A Delsarte–Yudin test of orthogonal simplices with 5, 5 and 5 vertices as a ground state of 1/r on S¹¹

N = 15 classical particles lie on the unit sphere in ℝ¹², and r is the chord between two. The energy E sums 1/r over all 105 pairs, and E₀ is its minimum. The candidate is the vertices of regular simplices of 5, 5 and 5 points, centred at 0 in mutually orthogonal subspaces.

Bounds are rounded outwards (lower ones down, upper ones up). Unlike other decimals, differences from a bound (also as percentages) use its printed value.

The simplices contain 30 pairs with inner product −1/4, and the other 75 pairs are orthogonal.

With t = x·y = 1 − r²/2, a pair has f(t) = 1/(2 − 2t)^(1/2). The zonal polynomials of S¹¹ are P₁ = t, P₂ = (12t² − 1)/11, P₃ = (14t³ − 3t)/11, … Decimals are calculated from unrounded values, and then rounded.
t | partners n | f | P₂ | P₃
−1/4 | 4 | 0.6324555 | −1/44 | 17/352
0 | 10 | 0.7071068 | −1/11 | 0
So E/N = ½ Σ n f = 4.800445. The candidate's structure factors S_k = 1 + Σ n P_k are S₁ = 0, S₂ = 0, S₃ = 105/88, so it's a 2-design. Any configuration's S_k are sums of squares, and for h = Σ c_k P_k,
2E/N = 15c₀ − h(1) + Σ n (f − h) + Σ_(k≥1) c_k S_k.
A bound needs h ≤ f and c₁, c₂, … ≥ 0.

Interpolating f at its own −1/4, −1/4, 0, 0 gives Newton coefficients 0.6324555, 0.2529822, 0.1824911, 0.1492098, and h = 0.7285314 + 0.3855269 P₁ + 0.2356713 P₂ + 0.1172362 P₃. It proves E₀/N ≥ 4.73050, and misses the candidate by (c₃S₃)/2 ≈ 0.0699.

In an ideal 2-design, the 14 partners would have Σt = −1, Σt² = 1/4. Radau quadrature puts them at −1 and the root of 52t + 3, with weights 0.2, 13.8. The divided differences of f at −1, −3/52, −3/52 are
order 0: 0.5, 0.6875517, 0.6875517
order 1: 0.1990344, 0.3250244
order 2: 0.1337037
Newton's products expand as
t + 1 = 1 + P₁
(t + 1)(t + 3/52) = 11/78 + (55/52) P₁ + (11/12) P₂
So h = 0.7178901 + 0.3404518 P₁ + 0.1225617 P₂. The slack f − h = (t + 1)(t + 3/52)² f⁽³⁾(ξ)/6 is nonnegative, like every derivative of f. Hence E₀/N ≥ (15c₀ − h(1))/2 ≈ (15 × 0.7178901 − 1.180904)/2, and
4.79372 ≤ E₀/N ≤ 4.80045.

These bounds differ by 0.00673, which is 2.0% of the 0.338 saved over random positions. Of the slack, 73.3% comes from t = −1/4 and 26.7% from t = 0. The best of 100 numerical descents has the candidate's energy, to 0.01% of the gap, so its optimality is left open here.

Lower degrees give 4.781 (degree 1, contacts at −0.071).